A donor in a square quantum well in a strong magnetic field

A unit charge sits at the origin, and the electron is kept to −0.5 < z < 1.5 by hard walls, with no image forces. In effective atomic units the nonrelativistic electron has H = ½(p + A)² − 100 − 1/r, with A = 100(−y, x, 0), so B = 200, and the lowest Landau level is at 0. In the 3D continuum, enclose E, the second level with L_z = −3.

Bounds, including those on constants and percentages, are rounded outwards (lower ones down, upper ones up), as are the least and greatest depths. Gaps and percentages come from the printed numbers.

Binding is measured from the empty well's second level, ½π² ≈ 4.934802.

The Landau level n costs 200n. Let Vₙ(z) be the attraction's element between levels 0 and n. A unit charge at the origin has V₀ = 10·[(15 − 18ζ² + 12ζ⁴ − 8ζ⁶)g + 30ζ − 16ζ³ + 8ζ⁵]/48, with ζ = 10·|z| and g = √π exp(ζ²) erfc ζ. That peaks at (5/16)√(100π) ≤ 5.54, where (Vₙ/V₀)² = 1/16, 9/640 and 5/1024 for n = 1, 2, 3, and falls as 1/|z| − 0.02/|z|³. On n ≥ 1, a computed matrix norm gives 1/r ≤ 0.43n√B, so the attraction and E use at most 0.43/√200 + 4.9349/200 ≤ 0.056 of those levels' cost. Completing the square on them puts E between the second levels of the 1D wells V₀ and
  W = V₀ + Y/0.944,  Y = Σ Vₙχₙ over all n ≥ 1.
Freezing z gives χₙ = Vₙ/(200n), and Schur's test allows the smoothed χₙ = (200n + ½p_z²)⁻¹Vₙ, taken on the whole line. The table's Y is summed from unrounded Vₙ.
z | axial attraction | V₀ | V₁ | V₂ | frozen Y | smoothed Y
0 | ∞ | 5.54 | 1.38 | 0.66 | 0.011 | 0.0095
0.05 | 20.0 | 5.29 | 1.21 | 0.53 | 0.0082 | 0.0074
0.1 | 10.0 | 4.74 | 0.885 | 0.32 | 0.0042 | 0.0042
0.2 | 5.00 | 3.61 | 0.412 | 0.096 | 8.7e-4 | 9.8e-4
0.4 | 2.50 | 2.24 | 0.106 | 0.011 | 5.6e-5 | 6.4e-5
1 | 1.00 | 0.981 | 0.00930 | 2.1e-4 | 4.3e-7 | 4.5e-7

The nodes of u″ = −q²u, q² = 2(depth + ε), count the levels below ε. Take ε = 2.4 with the frozen W's greatest depth in each step, and ε = 2.77 with V₀'s least. Start from u(−0.5) = 0, and carry q and u′/u unrounded.
z | greatest | q | final u′/u | least | q | final u′/u
−0.5 to −0.29 | 2.87 | 3.25 | 4.00 | 1.86 | 3.04 | 4.10
−0.29 to −0.21 | 3.52 | 3.44 | 2.28 | 2.85 | 3.35 | 2.38
−0.21 to −0.15 | 4.16 | 3.62 | 1.30 | 3.51 | 3.54 | 1.41
−0.15 to −0.1 | 4.75 | 3.78 | 0.540 | 4.14 | 3.72 | 0.661
−0.1 to −0.04 | 5.39 | 3.95 | −0.399 | 4.73 | 3.87 | −0.245
−0.04 to 0.05 | 5.56 | 3.99 | −1.97 | 5.28 | 4.01 | −1.80
0.05 to 0.11 | 5.3 | 3.92 | −3.31 | 4.61 | 3.84 | −3.04
0.11 to 0.2 | 4.63 | 3.75 | −6.71 | 3.6 | 3.57 | −5.90
0.2 to 0.4 | 3.62 | 3.47 | 15.8 (after a node) | 2.24 | 3.17 | 22.4 (after a node)
0.4 to 0.6 | 2.25 | 3.05 | 2.96 | 1.58 | 2.95 | 3.36
0.6 to 0.72 | 1.59 | 2.82 | 1.43 | 1.33 | 2.86 | 1.64
0.72 to 0.85 | 1.35 | 2.74 | 0.347 | 1.14 | 2.80 | 0.473
0.85 to 0.96 | 1.15 | 2.66 | −0.440 | 1.01 | 2.75 | −0.365
0.96 to 1.1 | 1.03 | 2.62 | −1.55 | 0.893 | 2.71 | −1.52
1.1 to 1.5 | 0.897 | 2.57 | −1520 | 0.66 | 2.62 | 652 (after a node)
With 1 and 2 nodes, 2.4 ≤ E ≤ 2.77.

With fine steps, and χ₁ to χ_N smoothed and used in the trial f(z)(|0⟩ + Σχₙ|n⟩):
N | lower | upper | gap/binding | seconds
0 | 2.5720 | 2.5736 | 0.068% | 0.2
1 | 2.57214 | 2.57247 | 0.014% | 0.2
3 | 2.57215 | 2.57235 | 0.0085% | 0.2
10 | 2.57215 | 2.57234 | 0.0080% | 0.2
40 | 2.57215 | 2.57234 | 0.0080% | 0.2
Relative gaps use the electron's binding energy at the best upper bound, 2.362462. The adiabatic approximation, which keeps V₀ alone, has its level between 2.57345 and 2.57355. So the fine steps account for a gap of at most 0.0043%, and that approximation misses between 0.046% and 0.060% of the binding.

The adiabatic state has ⟨V₀⟩ ≈ 2.10, ⟨z⟩ ≈ 0.62 and √⟨z²⟩ ≈ 0.788 (uncertified), and rms distance from the axis √(8/200) ≈ 0.200.

Varying the lower wall's z at fixed width:
lower wall's z | lower | upper
0 | 3.56888 | 3.56902
−0.25 | 2.87829 | 2.87848
−0.5 | 2.57215 | 2.57234
−0.75 | 2.71120 | 2.71140
−1 | 2.84422 | 2.84443